A one-dimensional cluster A₂B₂C with contact forces

The real line holds two bosons A of mass 4, two bosons B of mass 5 and a fixed centre C. H = Σpᵢ²/2mᵢ + Σgᵢⱼδ(xᵢ − xⱼ) over ten pairs (ħ = 1), where g(AA) = −4, g(AB) = −2, g(AC) = −1, g(BB) = 1 and g(BC) = 0. Is A₂B₂C stable, and where is the bottom E of its spectrum?

Decimal bounds, including those on the margin of stability, are rounded outwards (lower ones down, upper ones up). Percentages come from the printed bounds.

A pair of reduced mass μ has the cusp exp(−κ|x|), with κ = −μg: κ(AA) = 4 × 2 = 8, κ(AB) = 2 × 20/9 = 40/9, κ(AC) = 1 × 4 = 4, κ(BB) = −1 × 5/2 = −5/2 and κ(BC) = 0 × 5 = 0. So A₂ is bound at −½ × 8 × 4 = −16, AB is bound at −½ × 40/9 × 2 = −40/9 and AC is bound at −½ × 4 × 1 = −2.

Share each particle's kinetic energy equally among its attractive pairs (four for A, two for B), which then have reduced masses μ(AA) = 8, μ(AB) = 80/13 and μ(AC) = 16. Dropping the BB repulsion leaves E ≥ −Σμg²/2 = −1680/13 ≥ −129.2308.

Barta: E is at least the least Hψ/ψ of any positive ψ. The product ψ of the ten cusps cancels every δ, and decays in each gap at the rate a = Σκ of the pairs spanning it. With vᵢ = −∂ᵢ ln ψ/mᵢ, the 16 orderings up to reflection have
ordering | a | v | Hψ/ψ = −Σ½mv² | probability
AABBC | 188/9, 232/9, 259/18, 8 | −47/9, −11/9, 41/18, 23/18, 0 | −895/12 | 0.0325
AABCB | 188/9, 232/9, 259/18, 115/18 | −47/9, −11/9, 41/18, 0, 23/18 | −895/12 | 0.0407
AACBB | 188/9, 232/9, 160/9, 115/18 | −47/9, −11/9, 0, 41/18, 23/18 | −895/12 | 0.0329
ABABC | 188/9, 331/18, 259/18, 8 | −47/9, 1/2, 1, 23/18, 0 | −245/4 | 0.0455
ABACB | 188/9, 331/18, 259/18, 115/18 | −47/9, 1/2, 1, 0, 23/18 | −245/4 | 0.0570
ABBAC | 188/9, 331/18, 188/9, 8 | −47/9, 1/2, −1/2, 29/9, 0 | −24805/324 | 0.0314
ABBCA | 188/9, 331/18, 188/9, 188/9 | −47/9, 1/2, −1/2, 0, 47/9 | −35749/324 | 0.0120
ABCAB | 188/9, 331/18, 331/18, 115/18 | −47/9, 1/2, 0, 3, 23/18 | −309/4 | 0.0446
ABCBA | 188/9, 331/18, 331/18, 188/9 | −47/9, 1/2, 0, −1/2, 47/9 | −35749/324 | 0.0068
ACABB | 188/9, 188/9, 160/9, 115/18 | −47/9, 0, 7/9, 41/18, 23/18 | −2621/36 | 0.0406
ACBAB | 188/9, 188/9, 331/18, 115/18 | −47/9, 0, 1/2, 3, 23/18 | −309/4 | 0.0393
BAABC | 115/18, 331/18, 259/18, 8 | −23/18, −3, 1, 23/18, 0 | −9125/324 | 0.1488
BAACB | 115/18, 331/18, 259/18, 115/18 | −23/18, −3, 1, 0, 23/18 | −9125/324 | 0.1864
BABAC | 115/18, 331/18, 188/9, 8 | −23/18, −3, −1/2, 29/9, 0 | −1565/36 | 0.1025
BACAB | 115/18, 331/18, 331/18, 115/18 | −23/18, −3, 0, 3, 23/18 | −14309/324 | 0.0729
BBAAC | 115/18, 160/9, 188/9, 8 | −23/18, −41/18, −7/9, 29/9, 0 | −1405/36 | 0.1061
The least value, in ABBCA and ABCBA, proves E ≥ −35749/324 ≥ −110.3365. The probabilities go as 1/Πa, halved for ABCBA and BACAB with no separate mirror image, and averaging with their unrounded values gives E ≤ −49.3627.

The v need not be a gradient. Squaring ∂ᵢ + mᵢvᵢ proves E ≥ −max Σ½mv² whenever the separation speeds of two neighbours, before and after their exchange, add up to at least −2g: 8 for AA, 4 for AB, 2 for AC, −2 for BB and 0 for BC. The centre C keeps v = 0. The optimum rounds to this, with v reversed and negated in mirror images.
ordering | v | Σ½mv²
AABBC | −4.8, −0.8, 1.86, 0.86, 0 | 57.858
AABCB | −4.79, −0.79, 1.89, 0, 0.86 | 57.91565
AACBB | −4.78, −0.78, 0, 1.89, 0.89 | 57.8241
ABABC | −5.02, −0.87, 0.47, 1.47, 0 | 58.1371
ABACB | −5.01, −0.87, 0.45, 0, 1.47 | 57.8997
ABBAC | −4.86, −0.41, −1.41, 1.59, 0 | 57.6859
ABBCA | −3.93, 0.45, −0.55, 0, 3.59 | 57.9285
ABCAB | −4.14, 0.01, 0, 2.45, 2.15 | 57.8407
ABCBA | −3.75, 0.55, 0, −0.55, 3.75 | 57.7625
ACABB | −4.03, 0, 1.22, 2.56, 1.56 | 57.9266
ACBAB | −3.91, 0, 0.01, 2.67, 2.29 | 57.9445
BAABC | −3.24, −3.39, 0.61, 1.79, 0 | 57.98265
BAACB | −3.24, −3.38, 0.62, 0, 1.79 | 57.87185
BABAC | −3.08, −3.53, −0.91, 1.91, 0 | 58.00425
BACAB | −2.47, −2.62, 0, 2.62, 2.47 | 57.9621
BBAAC | −2.35, −3.35, −1.97, 2.03, 0 | 57.8661
In BAACB, for instance, BA has −0.14 + 4.14 = 4 with ABACB, AA has 2 × 4 = 8, AC has −0.62 + 2.62 = 2 with BACAB and CB has 1.79 − 1.79 = 0 with BAABC. Hence E ≥ −58.1371.

For an upper bound, let the rate in a gap depend freely on the two groups that it separates: a = 19 for A–AB₂C, 10.3 for B–A₂BC, 15.3 for C–A₂B₂, 24.6 for A₂–B₂C, 21.8 for AB–ABC, 25.1 for AC–AB₂, 21.3 for B₂–A₂C and 19.7 for BC–A₂B.
ordering | probability, rounded to sum to 1 | v | Σ½mv² | contacts Σga
AABBC | 0.0440 | −4.75, −1.4, 0.98, 0.88, 0 | 53.38 | −76 − 49.2 + 19.7 = −105.5
AABCB | 0.0654 | −4.75, −1.4, 0.98, 0, 2.06 | 62.06 | −76 − 49.2 = −125.2
AACBB | 0.0604 | −4.75, −1.4, 0, 2.2, 2.06 | 71.75 | −76 − 24.6 + 10.3 = −90.3
ABABC | 0.0496 | −4.75, −0.56, 0.525, 0.88, 0 | 48.40 | −38 − 43.6 − 39.4 = −121
ABACB | 0.0738 | −4.75, −0.56, 0.525, 0, 2.06 | 57.07 | −38 − 43.6 − 19.7 = −101.3
ABBAC | 0.0390 | −4.75, −0.56, −0.66, 2.45, 0 | 59.00 | −38 + 21.8 − 50.2 − 15.3 = −81.7
ABBCA | 0.0314 | −4.75, −0.56, −0.66, 0, 4.75 | 92.12 | −38 + 21.8 − 19 = −35.2
ABCAB | 0.0666 | −4.75, −0.56, 0, 2.875, 2.06 | 73.05 | −38 − 21.8 − 20.6 = −80.4
ABCBA | 0.0181 | −4.75, −0.56, 0, 0.56, 4.75 | 91.82 | −38 − 38 = −76
ACABB | 0.0592 | −4.75, 0, 0.95, 2.2, 2.06 | 69.64 | −19 − 25.1 − 42.6 + 10.3 = −76.4
ACBAB | 0.0579 | −4.75, 0, 0.66, 2.875, 2.06 | 73.35 | −19 − 43.6 − 20.6 = −83.2
BAABC | 0.0916 | −2.06, −2.875, 0.525, 0.88, 0 | 29.63 | −20.6 − 87.2 − 39.4 = −147.2
BAACB | 0.1360 | −2.06, −2.875, 0.525, 0, 2.06 | 38.30 | −20.6 − 87.2 − 19.7 = −127.5
BABAC | 0.0719 | −2.06, −2.875, −0.66, 2.45, 0 | 40.23 | −20.6 − 43.6 − 50.2 − 15.3 = −129.7
BACAB | 0.0615 | −2.06, −2.875, 0, 2.875, 2.06 | 54.28 | −20.6 − 21.8 − 21.8 − 20.6 = −84.8
BBAAC | 0.0736 | −2.06, −2.2, −0.95, 2.45, 0 | 36.52 | 10.3 − 42.6 − 100.4 − 15.3 = −148
The unrounded entries give E ≤ −54.0957, and sums of 3, 8 and 24 such functions, with identical particles told apart and then symmetrized, give −54.5677, −55.1233 and −55.4965 (1.8 s).

Against E ≤ −55.4965, relative gaps are 133% for shared kinetic energy, 99% for Barta and 4.3% for the unrounded v, whose bound is −57.9003 (20 ms). Dropping the BB repulsion lowers that to −62.078. Uncertified, the optimum's multipliers (and the trial state) give probability 0.104 (0.133) to BAACB, 0.084 (0.084) to ABACB and 0.093 (0.080) to ABCAB, the trial state's three likeliest orderings, while ⟨δ⟩ is 10.41 (10.16) for AA, 7.29 (7.04) for AB, 9.63 (8.87) for AC, 3.42 (4.07) for BB and 5.48 (6.19) for BC.

The same bound on the fragments gives thresholds of at least −44.8934 for C + A₂B₂, at least −42.9865 for B + A₂BC, at least −31.6340 for BC + A₂B, at least −25.0000 for B₂ + A₂C, −16 for A₂ + B₂C, at least −12.0350 for AB + ABC, at least −12.0075 for A + AB₂C and at least −10.2580 for AC + AB₂. So A₂B₂C is stable, by at least 10.6031, or about 19% of |E|.